Bounds from concavity in the extended Hubbard model on the square lattice of staggered dimers at n = 1

Spin-½ electrons move on an infinite two-dimensional lattice with sites A and B in each cell. Each cell's bonds, with the far end's cell offset in brackets, are of three types:
  α (dimers): A–B, with t = 1, V = 1
  β (between dimers): B–A(1,0), B–A(0,1), with t = 0.5, V = 0.5
  γ (between dimers): B–A(1,1), with t = 0.5, V = 0.5
Each site has four bonds.

  H = Σ_bonds [−t T_ij + V q_i q_j] + Σ_sites (U/2) q_i²,

with T_ij = Σ_σ (c†_iσ c_jσ + h.c.) and q_i = n_i − 1. Here U = 2. There is n = 1 electron per site, and e is the ground-state energy per site. What do energy bounds at other values of U prove about w = ⟨∂H/∂U⟩ per site, in any ground state at U = 2?

Bounds on e and w are rounded outwards (lower ones down, upper ones up). Gaps come from the printed numbers.

Here w = 0.5⟨q_i²⟩, averaged over equivalent terms. The ground state at U = 2 is a trial state at any other U, so e(U) ≤ e(2) + (U − 2)w. A lower bound at a larger U therefore limits w from below, and one at a smaller U from above.

Lower bounds come from Anderson's argument. In a symmetry-averaged state equivalent terms have equal means, so one cell of H has the same mean as any cluster operator h with the same total coefficient for each type of term. That mean is at least the lowest level of h over all particle numbers. All sites are equivalent. The coefficients are optimized on the sites A00 B00 A01 A11, and then on A00 B00 A01 B01 A10 B10 A11 B11, there with T_ij and S_i·S_j allowed on further pairs (S_i the spin at i), in 3 s a point. Sites are named by position, so B10 is site B of cell (1,0). Upper bounds are from mean-field states or strips in matrix-product states of bond dimension up to 64. The gap between the two is given relative to the energy that the upper bound gains over uncorrelated sites, filled at random so as to minimize just the on-site terms. These have energy 0.

At U = 2, with sites numbered from 1 as listed, the coefficients on four sites round to
  h = −T_12 − T_23 − 0.5 T_24 + 0.37 q_1² + 1.23 q_2² + 0.37 q_3² + 0.03 q_4² + q_1 q_2 + q_2 q_3 + 0.5 q_2 q_4.
With 0, 1, 2, … electrons the lowest levels are about 4.50, 0.06, −2.622, −2.620, −2.622, −2.620, −2.622, 0.06, 4.50. The proved minimum gives e ≥ −2.6219/2 ≥ −1.311.

At U = 4, the coefficients on four sites round to
  h = −T_12 − T_23 − 0.5 T_24 + 0.2 q_1² + 3.59 q_2² + 0.2 q_3² + 0.01 q_4² + q_1 q_2 + q_2 q_3 + 0.5 q_2 q_4.
The levels are about 6.50, −0.01, −1.840, −1.842, −1.842, −1.842, −1.840, −0.01, 6.50. The proved minimum gives e ≥ −1.8425/2 ≥ −0.922.

The table's other lower bounds, including all those on 8 sites, come from separate certificates that are not shown. Unless stated otherwise, what follows uses the better lower bound in each row.
U | lower bound, 4 sites | lower bound, 8 sites | upper bound | gap
0 | −1.997 | −1.727 | – | –
0.5 | −1.748 | −1.521 | – | –
1 | −1.589 | −1.355 | −1.229 | 10%
1.5 | −1.443 | −1.208 | – | –
2 | −1.311 | −1.080 | −0.883 | 22%
3 | −1.091 | −0.869 | – | –
4 | −0.922 | −0.708 | −0.573 | 24%
6 | −0.681 | −0.491 | – | –
8 | −0.520 | −0.364 | – | –

The chords from U = 2 are:
  to 0: w ≤ (−0.883 + 1.727)/2 ≤ 0.422
  to 0.5: w ≤ (−0.883 + 1.521)/1.5 ≤ 0.426
  to 1: w ≤ (−0.883 + 1.355) ≤ 0.472
  to 1.5: w ≤ (−0.883 + 1.208)/0.5 ≤ 0.650
  to 3: w ≥ (−0.869 + 0.883) ≥ 0.014
  to 4: w ≥ (−0.708 + 0.883)/2 ≥ 0.087
  to 6: w ≥ (−0.491 + 0.883)/4 ≥ 0.098
  to 8: w ≥ (−0.364 + 0.883)/6 ≥ 0.086
So 0.098 ≤ w ≤ 0.422, from U = 6 and 0. The trial state has 0.300 (uncertified). With four sites the range is 0.060 to 0.557. The short chord to 3 is not the best, and over so small a step the gap 0.197 amounts to 0.20 in w.

At U = 1 the best chords go to 3 and 0: w ≥ (−0.869 + 1.229)/2 ≥ 0.180 and w ≤ (−1.229 + 1.727) ≤ 0.498, against 0.382 in the trial state.
At U = 4 the best chords go to 8 and 2: w ≥ (−0.364 + 0.573)/4 ≥ 0.052 and w ≤ (−0.573 + 1.080)/2 ≤ 0.254, against 0.111 in the trial state.
These two ranges overlap, so they do not prove that w changes at all. Concavity also fills in the table: e(2.5) is at least the average of −1.080 and −0.869, so at least −0.975, and at most −0.883 + 0.5 × (0.422) ≤ −0.672.